Cutting 1,6-diphenylhexatriene into fragments: lower bounds in the Hubbard model

The molecule is C₁₈H₁₆, with the SMILES C(=CC=Cc1ccccc1)C=Cc1ccccc1. Its 18 carbons, numbered in that order, have one π orbital each, and the 19 bonds are 1–2–…–10, 11–12–…–18, 1–11, 5–10 and 13–18. The Hamiltonian is H = −Σ tᵢⱼhᵢⱼ + U Σ nᵢ↑nᵢ↓, where hᵢⱼ = Σσ (c†ᵢσ cⱼσ + h.c.) hops along a bond. The hopping tᵢⱼ is 1.1 on 1–2, 3–4 and 11–12, 0.9 on 1–11, 2–3, 4–5 and 12–13, and 1 on the other bonds, with U = 6.

We bound E₀, the lowest energy of this finite lattice model with 18 π electrons, using interacting pieces of at most six atoms.

Bounds are rounded outwards (lower ones down, upper ones up, after a tiny safety margin that can shift even round values). Gaps and percentages come from the printed numbers.

From above, the best determinant found, which breaks spin symmetry with |n↑ − n↓| up to 0.89, gives −6.102 and a matrix-product state of bond dimension 200 gives E₀ ≤ −8.120, with a hopping energy of −15.0. For a lower bound, put xᵢ = nᵢ − 1 and qᵢ = xᵢ²/2. Since Σxᵢ = 0, the on-site terms equal 6Σqᵢ. If H is cut into pieces, E₀ is at least the sum of their lowest eigenvalues, each taken over all electron numbers N and spins S (Anderson's bound).

Start with the hexagons with linking pieces. A linking piece is a bond that those rings miss, with its neighbours if that makes at most six. Each term is shared equally among those of the nine pieces that contain it. Like pieces share a row.

piece | how many | N, S | energy ≥
−(11/30)(h₁₂ + h₃₄) − 0.3h₂₃ + 1.5(q₁ + q₂ + q₃) + 2q₄ | 2 | 4, 0 | −0.6332
−(11/30)h₁₂ − 0.3(h₁,₁₁ + h₂₃) + 1.5(q₁ + q₂ + q₃ + q₁₁) | 1 | 4, 0 | −0.5457
−0.3h₁,₁₁ − (11/30)h₁₁,₁₂ − 0.45h₁₂,₁₃ + 1.5(q₁ + q₁₁) + 2(q₁₂ + q₁₃) | 2 | 4, 0 | −0.6510
−(11/30)h₃₄ − 0.45h₄₅ − 0.5(h₅₆ + h₅,₁₀) + 1.5q₃ + 2(q₄ + q₅) + 3(q₆ + q₁₀) | 2 | 5, 1/2 | −0.9098
−(1/2)(h₅₆ + h₅,₁₀) − (h₆₇ + h₇₈ + h₈₉ + h₉,₁₀) + 2q₅ + 3(q₆ + q₁₀) + 6(q₇ + q₈ + q₉) | 2 | 6, 0 | −2.5328

So E₀ ≥ −2×0.6332 − 0.5457 − 2×0.6510 − 2×0.9098 − 2×2.5328 = −9.9993. The pieces' ground states disagree: ⟨h₁,₁₁⟩ is 0.51 in {1, 2, 11, 12} but 1.17 in {1, 11, 12, 13} (the symmetry-averaged trial state has 0.44), and ⟨q₆⟩ is 0.040 in {3, 4, 5, 6, 10} but 0.090 in {5, 6, 7, 8, 9, 10} (the trial state has 0.064). Moving a little of a term to the piece where it contributes the higher energy raises the sum.

The next table tunes the shares, then adds a free-electron piece that spans the whole graph (its minimum is −Σ|one-electron levels|), and then lets overlapping pieces trade terms Sᵢ·Sⱼ, xᵢxⱼ and longer hops that cancel in the sum.

pieces | how many | atoms in each | equal | tuned | free piece | trades | gap/hopping energy | seconds
bonds | 19 | 2 | −19.50 | −19.46 | −17.32 | −17.32 | 61% | 1.3
stars (an atom and its neighbours) | 18 | 3–4 | −11.80 | −9.97 | −9.97 | −9.83 | 11% | 2.4
connected triples | 22 | 3 | −12.35 | −10.55 | −10.55 | −10.54 | 16% | 2.5
hexagons with linking pieces | 9 | 4–6 | −10.00 | −8.78 | −8.78 | −8.67 | 3.7% | 7.7
connected sets of four | 27 | 4 | −11.90 | −9.34 | −9.34 | −9.15 | 6.9% | 9.5
bonds with all their neighbours | 19 | 4–5 | −11.37 | −9.19 | −9.19 | −9.04 | 6.1% | 6.3

For the hexagons with linking pieces, the three steps remove 65%, 0% and 6% of the equal shares' gap.

Here is a whole certificate on the hexagons with linking pieces, with the shares from the column “tuned” rounded. Copies are images under the symmetries of H. A piece's slack is its mean in the symmetry-averaged trial state less its bound.

piece | copies | N, S | energy ≥ | slack
−0.4h₁₂ − 0.8h₂₃ − 0.6h₃₄ − 0.1q₁ + 4.2q₂ + 5.4q₃ + 0.9q₄ | 2 | 4, 0 | −0.934 | 0.105
−0.3h₁₂ − 0.1(h₁,₁₁ + h₂₃) + 1.9(q₁ + q₂) + 0.1(q₃ + q₁₁) | 1 | 4, 0 | −0.205 | 0.027
0.1q₁₁ | 2 | 1, 1/2 | −0.001 | 0.007
−0.5h₃₄ − 0.9h₄₅ − 0.6(h₅₆ + h₅,₁₀) + 0.4q₃ + 5.1q₄ + 6.3q₅ + 0.6(q₆ + q₁₀) | 2 | 5, 1/2 | −1.206 | 0.181
−0.4(h₅₆ + h₅,₁₀) − (h₆₇ + h₇₈ + h₈₉ + h₉,₁₀) − 0.3q₅ + 5.4(q₆ + q₁₀) + 6(q₇ + q₈ + q₉) | 2 | 6, 0 | −2.171 | 0.047

So E₀ ≥ −2×0.934 − 0.205 − 2×0.001 − 2×1.206 − 2×2.171 = −8.829. The slacks of all copies add up to 0.707, which is this certificate's gap up to rounding, and 51% of that lies in the piece on {3, 4, 5, 6, 10} and its image. The best entry in the table of all the cuts gives −8.67 ≤ E₀ ≤ −8.120.